Band bottom of a hexagonal array of quantum dots with space group P6₃/mmc

A particle in the infinite continuum has H = −∇²/(4π²) + V. The cell is spanned by two unit vectors 120° apart and a perpendicular one of length 1. With centres in fractional coordinates, V = −2 in balls of radius 0.23 centred at (1/3, 2/3, 1/4) and (2/3, 1/3, 3/4); and V = 0 elsewhere. Bound its least energy E₀.

Bounds are rounded outwards (lower ones down, upper ones up), and each term in a sum's upper bound is rounded up. Percentage widths come from the printed numbers.

The balls fill f = 2×(4π/3)×0.23³/(√3/2) ≈ 0.1177 of the cell. So ⟨V⟩ ≈ −0.2354, its variance is σ² ≈ 0.4154, and −2 ≤ E₀ ≤ −0.235. Wave vectors are listed in the reciprocal basis, so exp(2πi G·r) is periodic for integers G = (h, j, l), and |G|² = (4/3)[h² + hj + j² + 0.75l²]. The ground state is periodic, and every wave but the constant has kinetic energy t = |G|² ≥ 1. Temple's bound fails, since 1 − 2 doesn't exceed ⟨V⟩. Capping all those t at 1 lowers H to 1 + V minus the projector on the constant. So E is a lower bound if 1 + V − E is positive, with harmonic mean at least 1. At E = −1.197 that mean is 1/(0.1177/0.197 + 0.8823/2.197) ≈ 1.0009.

The Fourier coefficients are V(G) = V f F S, where F = 3(sin x − x cos x)/x³ at x = 2π|G| × radius, and S is the mean of exp(−2πi G·r) over the centres. Let w sum |V(G)|² over a set of equivalent G, so that by Parseval the w total σ². Among the first shells, it vanishes for (0, 0, 1) and (1, 1, 1). Off the constant, H ≥ t − 2, so by the Schur complement any E below −1 with Σ w/(t − 2 − E) ≤ ⟨V⟩ − E is a lower bound. Try E = −1.001, with F and w calculated from unrounded values:

G | count | t | x | F | S | w | w/(t − 0.999) ≤
(1, 0, 0) | 6 | 4/3 | 1.67 | 0.748 | −0.5 | 0.04649 | 0.1391
(1, 0, 1) | 12 | 7/3 | 2.21 | 0.590 | −0.866 | 0.1738 | 0.1303
(1, 1, 0) | 6 | 4 | 2.89 | 0.379 | 1 | 0.04769 | 0.0159
(0, 0, 2) | 2 | 4 | 2.89 | 0.379 | −1 | 0.0159 | 0.0053
(2, 0, 0) | 6 | 16/3 | 3.34 | 0.248 | −0.5 | 0.00513 | 0.0012
(1, 0, 2) | 12 | 16/3 | 3.34 | 0.248 | 0.5 | 0.0103 | 0.0024

The remaining 0.116, or 28% of σ², has t ≥ 19/3 and adds at most 0.0218. The total, 0.3160, is under ⟨V⟩ − E ≥ 0.7656, so E₀ ≥ −1.001, which beats −1.197.

In real space, cut out a ball of radius 0.381 around each dot, with a free (Neumann) wall, which can only lower the energy. These don't overlap, and H ≥ 0 between them. At E = −0.636 the radial solution sin(qr)/r has q ≈ 7.338, no node, and u′/u ≈ −5.21 at r = 0.23. The outer solution, with decay rate 5.011 and no slope at the wall, has the lower value −5.22 there. Joined, they make a positive u with Hu ≥ Eu, so E₀ ≥ −0.636, which is better than −1.001.

Now keep all waves below t = Λ, and write [g] for a function's matrix in them. Schur's bound subtracts ([V²] − [V]²)/(Λ − 2 − E) from [V]. Capping the kinetic energy at Λ replaces [V] by [1/(Λ + V − E)]⁻¹ − Λ + E, since a positive g is at least [1/g]⁻¹. Either way, E is a lower bound if t plus that matrix has no eigenvalue below E.

waves | Λ | Ritz (upper) | Schur | capped | width/(⟨V⟩ − E₀) | time
1 | 1 | −0.23 | −1.37 | −1.20 | 428% | 5 ms
21 | 4 | −0.38 | −0.59 | −0.53 | 66% | 5 ms
59 | 19/3 | −0.443 | −0.505 | −0.491 | 21% | 10 ms
145 | 12 | −0.457 | −0.475 | −0.474 | 7.5% | 35 ms
405 | 25 | −0.4611 | −0.4661 | −0.4659 | 2.1% | 0.3 s
1057 | 44 | −0.4618 | −0.4640 | −0.4640 | 0.97% | 3.9 s

So −0.4640 ≤ E₀ ≤ −0.4618. The table's percentages take ⟨V⟩ − E₀ as 0.2264. From 145 waves on, the width falls about as Λ^−1.6. The Ritz state has kinetic energy 0.33, and 40% of its weight in the balls, which fill 12%.

Second-order perturbation theory has Σw/t ≈ 0.0349 + 0.0745 + 0.0119 + 0.0040 + 0.0010 + 0.0019, plus at most 0.0184. Its energy, in [−0.382, −0.363], is provably too high.

At other strengths:

V scaled by | ⟨V⟩ | capped, one wave | E₀ from 405 waves
−1 | 0.235 | 0.080 | [0.1473, 0.1488]
0.25 | −0.059 | −0.099 | [−0.0685, −0.0683]
1 | −0.235 | −1.197 | [−0.4659, −0.4611]
4 | −0.942 | −7.133 | [−5.086, −5.021]